Bounds on the lowest ²A₁ and ⁴B₂ levels of LiH₅⁵⁺ (triangle with its midpoints, R = 1.5 bohr)

Three electrons move in the continuum around fixed nuclei: H(1), H(2) and H(3) form an equilateral triangle of side 2R, and Li, H(4) and H(5) are the midpoints of the sides opposite them, in that order, where R = 1.5. In atomic units Ĥ = h₁ + h₂ + h₃ + 1/r₁₂ + 1/r₁₃ + 1/r₂₃, with h = −∇²/2 − 1/r_H(1) − 1/r_H(2) − 1/r_H(3) − 3/r_Li − 1/r_H(4) − 1/r_H(5). Energies omit the nuclear repulsion, 5·1/1.5 + 4·3/1.5 + 2·1/2.598 + 3/2.598 + 3·1/3 ≈ 14.258. The point group is C2v, with H(1) at (0, 0, 1.95), H(2) at (0, 1.50, −0.65), Li at (0, 0, −0.65) and H(4) at (0, −0.75, 0.65) and the others placed by symmetry. In each of the sectors ²A₁ (totally symmetric) and ⁴B₂ (transforming like y), the levels are E₀ ≤ E₁ ≤ …, with each multiplet counted once. Enclose E₀.

Bounds are rounded outwards (lower ones and ρ down, upper ones up). Percentage gaps come from the printed numbers.

The simplest bound unites the centres. With the hydrogen-like g_A = −∇²/2 − 8/r_A, h = (1/8)g_H(1) + (1/8)g_H(2) + (1/8)g_H(3) + (3/8)g_Li + (1/8)g_H(4) + (1/8)g_H(5), so dropping the repulsion and filling each g's shells gives at least −72 for doublets (1s² 2s) and −48 for quartets (1s 2s 2p). The states of h below −1.48 are counted by the eigenvalues above 1 of its Birman–Schwinger kernel. Expanding that in 1710 Sturmians, with a bound on the rest, shows that eigenvalue number 29 is at most 0.979, so there are only 28: 12×a₁ + 7×b₂ + 6×b₁ + 3×a₂. Gaussian orbitals |i⟩ approximate those, and 3×b₁ + 6×a₁ + 3×b₂ + a₂ more allow for correlation. Bounds on their residuals prove h ≥ Σ eᵢ|i⟩⟨i| − 1.48(1 − P), where P projects on all 41. These are the main ones used below, with their radius about the centre of charge, their mean inverse distance from each kind of centre (which shows where they sit) and their e:

orbital | √⟨r²⟩ | ⟨1/r_H(1)⟩ | ⟨1/r_H(2)⟩ | ⟨1/r_Li⟩ | ⟨1/r_H(4)⟩ | e
1a₁ | 0.836 | 0.39 | 0.67 | 2.96 | 0.69 | −7.580
2a₁ | 1.21 | 0.69 | 0.54 | 0.91 | 1.11 | −4.758
1b₂ | 1.41 | 0.43 | 0.81 | 0.85 | 0.80 | −4.419
1b₁ | 1.41 | 0.42 | 0.56 | 0.91 | 0.64 | −3.748
3a₁ | 1.8 | 0.39 | 0.85 | 0.86 | 0.55 | −3.675
4a₁ | 1.9 | 1.02 | 0.45 | 0.68 | 0.67 | −3.310
2b₂ | 1.7 | 0.53 | 0.63 | 0.65 | 0.88 | −3.232
5a₁ | 2.0 | 0.46 | 0.56 | 0.70 | 0.52 | −2.774
1a₂ | 2.0 | 0.38 | 0.54 | 0.58 | 0.54 | −2.637

Without repulsion a configuration has its bare energy, the sum of its e. Bazley's projection restores part of the repulsion: by Cauchy–Schwarz, 1/r₁₂ is at least the operator that is (Q r₁₂ Q)⁻¹ on a set Q of orbital pairs and 0 elsewhere. One use of it is to split Ĥ into pairs, as half the sum of hᵢ + hⱼ + 2/rᵢⱼ. Each term is then above −11.023 (³A₁) as a triplet and −12.237 (¹A₁) as a singlet. That gives (3/4)(−11.023 − 12.237) ≥ −17.445 for doublets, which have on average 3/2 pairs of each kind, and (3/2)(−11.023) ≥ −16.535 for quartets, whose three pairs are all triplets. With the three projected repulsions kept together, a state with an electron outside P is only known to lie above the other two electrons' bound plus that electron's −1.48. That is a ceiling on the bounds, at −13.600 − 1.48 = −15.080 for doublets and −11.656 − 1.48 = −13.136 for quartets. With all pairs in Q, the sectors with the lowest bounds are:

sector | lowest configuration | bare | configurations | E₀ ≥
²A₁ | (1a₁)² 2a₁ | −7.580 − 7.580 − 4.758 = −19.918 | 6204 | −16.986
²B₂ | (1a₁)² 1b₂ | −7.580 − 7.580 − 4.419 = −19.579 | 5836 | −16.598
²B₁ | (1a₁)² 1b₁ | −7.580 − 7.580 − 3.748 = −18.908 | 5640 | −15.922
²A₂ | (1a₁)² 1a₂ | −7.580 − 7.580 − 2.637 = −17.797 | 5280 | −15.218
⁴B₂ | 1a₁ 2a₁ 1b₂ | −7.580 − 4.758 − 4.419 = −16.757 | 2718 | −14.817
⁴A₁ | 1a₁ 2a₁ 3a₁ | −7.580 − 4.758 − 3.675 = −16.013 | 2742 | −14.219
⁴B₁ | 1a₁ 2a₁ 1b₁ | −7.580 − 4.758 − 3.748 = −16.086 | 2640 | −14.118
⁴A₂ | 1a₁ 1b₂ 1b₁ | −7.580 − 4.419 − 3.748 = −15.747 | 2560 | −13.741

The next bare energies in ²A₁ are (1a₁)² 3a₁ at −18.835, (1a₁)² 4a₁ at −18.470 and (1a₁)² 5a₁ at −17.934. The next bare energies in ⁴B₂ are 1a₁ 1b₂ 3a₁ at −15.674, 1a₁ 2a₁ 2b₂ at −15.570 and 1a₁ 1b₂ 4a₁ at −15.309. With Q limited to pairs of the lowest orbitals (36 s in all), the ceiling and the first two levels' bounds are:

orbitals | ²A₁ ceiling | E₀ ≥ | E₁ ≥ | ⁴B₂ ceiling | E₀ ≥ | E₁ ≥
2 | −15.260 | −17.456 | −17.244 | −13.480 | −16.133 | −15.676
3 | −15.257 | −17.453 | −17.240 | −13.193 | −15.013 | −14.950
4 | −15.254 | −17.450 | −17.236 | −13.193 | −15.013 | −14.950
6 | −15.223 | −17.188 | −16.518 | −13.172 | −14.925 | −14.925
9 | −15.209 | −17.166 | −16.248 | −13.167 | −14.902 | −14.161
13 | −15.203 | −17.148 | −16.199 | −13.161 | −14.871 | −13.941
28 | −15.185 | −17.122 | −16.163 | −13.154 | −14.855 | −13.916
34 | −15.155 | −17.077 | −16.114 | −13.145 | −14.840 | −13.898
41 | −15.080 | −16.986 | −16.023 | −13.136 | −14.817 | −13.875

For a normalized ψ of K symmetrized correlated Gaussians, λ = ⟨Ĥ⟩ is an upper bound and r = (Ĥ − λ)ψ is the residual. If λ < ρ ≤ E₁, then (Ĥ − E₀)(Ĥ − ρ) ≥ 0, which gives Temple's E₀ ≥ λ − ‖r‖²/(ρ − λ). Even with half its kinetic energy, h is certified to stay above −14. So with T the electrons' kinetic energy and any s > 0, Ĥ + c ≥ (T + s)/2 for c = 42 + s/2. Dividing the product by Ĥ + c discounts the residual's short wavelengths, and gives the weighted bound E₀ ≥ λ − μ(ρ + c)/(ρ − λ) for a certified μ ≥ 2⟨r|(T + s)⁻¹|r⟩. Both norms are rounded up far enough to cover the rounding of λ.

²A₁ has ρ = −16.023, s = 10 and c = 47:

K | λ | ‖r‖² | μ | Temple's bound | weighted bound | seconds
2 | −16.519 | 37.7 | 0.433 | −92.6 | −43.562 | 0.1
4 | −16.672 | 26.6 | 0.194 | −57.7 | −25.932 | 0.2
8 | −16.747 | 20.0 | 0.0988 | −44.4 | −20.975 | 0.7
16 | −16.793 | 15.1 | 0.0555 | −36.5 | −19.026 | 1.7
32 | −16.819 | 10.2 | 0.0199 | −29.7 | −17.594 | 6.1
64 | −16.827 | 5.37 | 0.00626 | −23.51 | −17.069 | 23
128 | −16.8299 | 2.83 | 0.00204 | −20.34 | −16.9083 | 84

In the last row ρ − λ = 0.8069, so the weighted bound subtracts 0.00204·30.977/0.8069 ≤ 0.0784.

⁴B₂ has ρ = −13.875, s = 10 and c = 47:

K | λ | ‖r‖² | μ | Temple's bound | weighted bound | seconds
2 | −14.438 | 25.8 | 0.400 | −60.3 | −37.973 | 0.1
4 | −14.592 | 18.6 | 0.178 | −40.6 | −22.816 | 0.2
8 | −14.684 | 12.7 | 0.108 | −30.4 | −19.107 | 0.7
16 | −14.745 | 10.3 | 0.0619 | −26.6 | −17.102 | 1.8
32 | −14.774 | 6.66 | 0.0270 | −22.19 | −15.769 | 6.0
64 | −14.786 | 3.82 | 0.00825 | −18.98 | −15.086 | 23
128 | −14.7896 | 2.48 | 0.00265 | −17.51 | −14.8856 | 85

In the last row ρ − λ = 0.9146, so the weighted bound subtracts 0.00265·33.125/0.9146 ≤ 0.0960.

Here are the lower bounds together. In brackets is each one's gap to the best upper bound, relative to the ionization energy (the ion's ground energy, from a separate trial function, less this level's upper bound: −13.470 + 16.829 = 3.359 for ²A₁) and the mean electron repulsion (1.851 for ⁴B₂).

method | ²A₁ | ⁴B₂
united centres | −72 (1642%) | −48 (1794%)
bare | −19.918 (92%) | −16.757 (106%)
pairs | −17.445 (18%) | −16.535 (94%)
Bazley, 41 orbitals | −16.986 (4.6%) | −14.817 (1.5%)
Temple | −20.34 (104%) | −17.51 (147%)
weighted | −16.9083 (2.3%) | −14.8856 (5.2%)
E₀ ∈ | [−16.9083, −16.8299] | [−14.817, −14.7896]

⁴B₂ − ²A₁ is in [2.0129, 2.1187], and the first row whose bound on ⁴B₂ proves that order is "bare". Adding at least 14.257 for the centres puts ²A₁ above −2.652, at least 5.070 above separated ground-state Li⁺ + H + H⁺ + H⁺ + H⁺ + H⁺ (at most −(3 − 5/16)² − 1/2 ≤ −7.722, by a screened 1s² trial function). Adding at least 14.257 for the centres puts ⁴B₂ above −0.560, at least 4.940 above separated ground-state Li²⁺ + H + H + H⁺ + H⁺ + H⁺ (−9/2 − 1/2 − 1/2 = −5.5). The lowest doublet is ²A₁, as the same methods give ²B₂ ≥ −16.598, ²B₁ ≥ −15.922 and ²A₂ ≥ −15.218. The lowest quartet is ⁴B₂, as the same methods give ⁴A₁ ≥ −14.219, ⁴B₁ ≥ −14.118 and ⁴A₂ ≥ −13.741. The last trial functions have these means, which are not bounds (Σ runs over the electrons or their pairs, and equivalent centres are averaged):

state | kinetic energy | r₁₂ | Σ1/rᵢⱼ | Σ1/r_H(1) | Σ1/r_H(2) | Σ1/r_Li | Σ1/r_H(4)
²A₁ | 8.619 | 1.54 | 2.802 | 1.630 | 1.823 | 6.034 | 2.437
⁴B₂ | 7.390 | 1.88 | 1.851 | 1.573 | 1.984 | 4.482 | 2.521